Lattice gas on a chain with the infinite-range repulsion 64(1/2)ʳ, altered at short range

Each site of an infinite chain holds at most one classical particle, and every pair at distance r costs V(r) = 64(1/2)ʳ, except that V(4) = 8. Bound the least energy per site, E₀, over all configurations of density θ = 2/7, 6/11, 5/9 or 3/4.

Bounds, including those on the terms of a sum, are rounded outwards (lower ones down, upper ones up). Gaps come from the printed bounds.

Number the particles along the chain. The distance from one to its k-th successor is an integer with mean k/θ. If a potential U is convex, Jensen's inequality says that it costs least when that distance takes only the two nearest integers. Summing over k gives Hubbard's lower bound.

Here V = 32, 16, 8, 8, 2, 1, … is not convex, as its second difference is −6 at r = 4. The greatest convex U below V differs from it in U(4) = 5.

Another bound treats distances below R exactly, by a linear program over the frequencies of R-site windows. The positive tail can be dropped, or kept as a convex potential by extending it linearly inwards. For R = 5 the extension is 6, 5, 4 and 3 at r = 1, 2, 3 and 4, which leaves 26, 11, 4 and 5 for the windows. Hubbard's bound on the convex part is then added to theirs.

At θ = 2/7, k = 1 to 2 cost at least (U(3) + U(4))/2 = 6.5 and U(7) = 0.5 per particle. Each further 2 in k adds 7 to the distances, and all those terms add at least 0.0511. The sum, times θ, gives E₀ ≥ 2.0146. The most even pattern, 1001000 repeated, has E ≤ 2.4432. Repeating 10010010010000 does better, with E ≤ 2.0526. So Hubbard's bound leaves a gap of 1.9% of that energy. The table gives the lower bounds from windows, with their gaps.

R | tail dropped | tail kept
5 | 1.7142 (16%) | 2.0146 (1.9%)
6 | 1.8571 (9.5%) | 2.0146 (1.9%)
8 | 2.0000 (2.6%) | 2.0503 (0.11%)
10 | 2.0446 (0.39%) | 2.0525 (0.0049%)

So 2.0525 ≤ E₀ ≤ 2.0526, which meet to within rounding.

At θ = 6/11, k = 1 to 6 cost at least (U(1) + 5U(2))/6 ≥ 18.6666, (U(3) + 2U(4))/3 = 6, (U(5) + U(6))/2 = 1.5, (2U(7) + U(8))/3 ≥ 0.4166, (5U(9) + U(10))/6 ≥ 0.1145 and U(11) ≥ 0.0312 per particle. Each further 6 in k adds 11 to the distances, and all those terms add at least 0.0127. The sum, times θ, gives E₀ ≥ 14.586. The most even pattern, 11010101010 repeated, has E ≤ 15.678. Domains that repeat 1101011010010 on 13/22 and 110101101011010010 on 9/22 of the chain do better, with E ≤ 15.476. So Hubbard's bound leaves a gap of 5.8%.

R | tail dropped | tail kept
5 | 14.000 (9.5%) | 15.404 (0.47%)
6 | 14.954 (3.4%) | 15.438 (0.25%)
8 | 15.306 (1.1%) | 15.461 (0.097%)
10 | 15.431 (0.29%) | 15.472 (0.026%)

So 15.472 ≤ E₀ ≤ 15.476.

At θ = 5/9, k = 1 to 5 cost at least (U(1) + 4U(2))/5 = 19.2, (2U(3) + 3U(4))/5 = 6.2, (3U(5) + 2U(6))/5 = 1.6, (4U(7) + U(8))/5 = 0.45 and U(9) = 0.125 per particle. Each further 5 in k adds 9 to the distances, and all those terms add at least 0.052. The sum, times θ, gives E₀ ≥ 15.348. The most even pattern, 110101010 repeated, has E ≤ 16.349. Repeating 110101101011010010 does better, with E ≤ 16.199. So Hubbard's bound leaves a gap of 5.3%.

R | tail dropped | tail kept
5 | 14.666 (9.5%) | 16.126 (0.45%)
6 | 15.666 (3.3%) | 16.154 (0.28%)
8 | 16.027 (1.1%) | 16.182 (0.10%)
10 | 16.152 (0.29%) | 16.195 (0.025%)

So 16.195 ≤ E₀ ≤ 16.199.

At θ = 3/4, k = 1 to 3 cost at least (2U(1) + U(2))/3 ≥ 26.6666, (U(2) + 2U(3))/3 ≥ 10.6666 and U(4) = 5 per particle. Each further 3 in k adds 4 to the distances, and all those terms add at least 2.7555. The sum, times θ, gives E₀ ≥ 33.816. The most even pattern, 1110 repeated, has E ≤ 36.067. Repeating 11110110 does better, with E ≤ 35.318. So Hubbard's bound leaves a gap of 4.3%.

R | tail dropped | tail kept
5 | 33.000 (6.6%) | 35.316 (0.0057%)
6 | 34.250 (3.0%) | 35.316 (0.0057%)
8 | 35.000 (0.90%) | 35.316 (0.0057%)
10 | 35.250 (0.19%) | 35.316 (0.0057%)

So 35.316 ≤ E₀ ≤ 35.318.

The linear programs took 0.6 s.